A ground-state bootstrap for a spin-½ chain with XXZ, ZXX, ZZ and X terms

Each site n ∈ ℤ has a spin ½, with Pauli matrices Xₙ, Yₙ, Zₙ, and

H = Σₙ [−XₙXₙ₊₁Zₙ₊₂ − ZₙXₙ₊₁Xₙ₊₂ + 0.5 ZₙZₙ₊₁ − 0.5 Xₙ].

Without a trial state, bound ⟨ZₙXₙ₊₁Xₙ₊₂⟩ and the energy per site, e, in every translation-invariant ground state.

Bounds are rounded outwards (lower ones down, upper ones up). Widths and percentages come from the printed bounds.

A ground state is stationary and no local operator A can lower its energy, so ⟨[H, A]⟩ = 0 and ⟨A†[H, A]⟩ ≥ 0. Here

[H, Xₙ] = 2i(0.5Zₙ₋₁Yₙ + 0.5YₙZₙ₊₁ − Xₙ₋₂Xₙ₋₁Yₙ − YₙXₙ₊₁Xₙ₊₂),
[H, Yₙ] = 2i(−0.5Zₙ − 0.5Zₙ₋₁Xₙ − 0.5XₙZₙ₊₁ + Xₙ₋₂Xₙ₋₁Xₙ − Zₙ₋₂Xₙ₋₁Zₙ − Xₙ₋₁ZₙZₙ₊₁ − Zₙ₋₁ZₙXₙ₊₁ + XₙXₙ₊₁Xₙ₊₂ − ZₙXₙ₊₁Zₙ₊₂),
[H, Zₙ] = 2i(0.5Yₙ + Zₙ₋₂Xₙ₋₁Yₙ + Xₙ₋₁YₙZₙ₊₁ + Zₙ₋₁YₙXₙ₊₁ + YₙXₙ₊₁Zₙ₊₂).

A semidefinite program over locally translation-invariant density matrices on four spins gives only ⟨ZₙXₙ₊₁Xₙ₊₂⟩ ≥ −0.708. Each line adds one equation, or the real part of one inequality, rescaled and with its strings translated to the origin. It was picked for its gain and brevity, from up to 12 violated ones tried at that step. Its value at the previous optimum and the program's new bound follow.
- A = 3Y₁X₂ + iZ₁X₂: ⟨5X₁ − 6X₁Z₂ − 6Z₁X₂ − 10Z₁Z₂ − 6Z₁X₃ + 19X₁X₂Z₃ + 3X₁Z₂Z₃ + 39Z₁X₂X₃ − 6X₁Z₂X₃X₄⟩ ≥ 3 (was −27.58), and now ⟨ZₙXₙ₊₁Xₙ₊₂⟩ ≥ −0.441.
- A = Y₂ + 3iZ₁X₂: ⟨5X₁ − 10Z₁Z₂ − 3Z₁Z₃ + 12X₁X₂Z₃ − 6Y₁Y₂Z₃ + 30Z₁X₂X₃ − 6Z₁Y₂Y₃ + 6Z₁X₃X₄⟩ ≥ 3 (was −0.18), and now ⟨ZₙXₙ₊₁Xₙ₊₂⟩ ≥ −0.425.
- A = X₁Y₂: ⟨X₁Z₂ + 2Z₁Z₂ − 2X₁X₃ + 2Z₁Z₃ + X₁X₂Z₃ − Z₁Y₂Y₃ − 2X₁X₂X₃X₄ + 2X₁X₂Y₃Y₄ + 2X₁Z₂X₃Z₄⟩ = 0 (was 1.14), and now ⟨ZₙXₙ₊₁Xₙ₊₂⟩ ≥ −0.398.
- A = 3Z₁Y₂ + iZ₁Z₂: ⟨10X₁ − 3X₁X₂ − 6X₁Z₂ − 9Z₁Z₂ − 6Z₁X₃ + 11X₁X₂Z₃ + 29Z₁X₂X₃ − 6Z₁X₂X₃X₄⟩ ≥ 3 (was −0.35), and now ⟨ZₙXₙ₊₁Xₙ₊₂⟩ ≥ −0.381.

Starting afresh from e ≤ 1.802:
- A = 3Y₂ + iZ₁X₂: ⟨5X₁ − 10Z₁Z₂ − 3Z₁Z₃ + 28X₁X₂Z₃ − 6Y₁Y₂Z₃ + 30Z₁X₂X₃ − 6Z₁Y₂Y₃ + 6Z₁X₃X₄⟩ ≥ 3 (was −56.88), and now e ≤ 0.361.
- A = 3Y₁Z₂ + iZ₁Z₂: ⟨10X₁ − 3X₁X₂ − 6Z₁X₂ − 9Z₁Z₂ − 6X₁Z₃ + 29X₁X₂Z₃ + 11Z₁X₂X₃ − 6X₁X₂X₃Z₄⟩ ≥ 3 (was −14.01), and now e ≤ 0.250.
- A = X₁X₂ + 3Y₁Y₂: ⟨9X₁ − 10Z₁Z₂ + 6Z₁Z₃ + 20X₁X₂Z₃ + 20Z₁X₂X₃ − 6X₁X₂Z₄ − 6Z₁X₃X₄⟩ ≥ 0 (was −10.59), and now e ≤ 0.161.
The short conditions tried left ⟨ZₙXₙ₊₁Xₙ₊₂⟩ ≤ 0.708 almost or wholly unchanged.

The state may be averaged over complex conjugation and over the Pauli strings that commute with H, which settles many equations. With the remaining ones that fit the window (for single strings A within it), and the inequalities of all A on k adjacent spins, the bounds are as follows. Widths are those of e, relative to the estimate |e| ≈ 1.35365 from the trial state below.

spins | k | equations | ⟨ZₙXₙ₊₁Xₙ₊₂⟩ | e | width / |e| | time
3 | 1 | 1 | −0.872 to 1 | −2.097 to 0.205 | 170% | 0.05 s
4 | 2 | 5 | −0.239 to 0.708 | −1.566 to −0.162 | 104% | 0.2 s
5 | 3 | 22 | 0.121 to 0.566 | −1.4074 to −0.614 | 59% | 2 s
6 | 3 | 94 | 0.151 to 0.554 | −1.399 to −0.631 | 57% | 28 s

A matrix-product state of bond dimension 32 has ⟨ZₙXₙ₊₁Xₙ₊₂⟩ = 0.4720 and proves e ≤ −1.35365. On five spins:

conditions | ⟨ZₙXₙ₊₁Xₙ₊₂⟩
equations only | −0.570 to 0.568
equations, k = 1 | −0.500 to 0.568
equations, k = 2 | −0.179 to 0.568
equations, k = 3 | 0.121 to 0.566
e ≤ −1.35365 only | 0.436 to 0.561
equations, k = 3, e ≤ −1.35365 | 0.449 to 0.544

The interval from commutators, of width 0.445, is 3.6 times wider than the one from the trial energy, of width 0.125. On five spins positivity alone gives e ≥ −1.4091, and commutators raise that to −1.4074, closing about 3% of its gap to −1.35365. Without a trial state, the best bounds are 0.151 ≤ ⟨ZₙXₙ₊₁Xₙ₊₂⟩ ≤ 0.554 and −1.399 ≤ e ≤ −0.631. They come from the first table's row for six spins. The programs' certificates are not printed.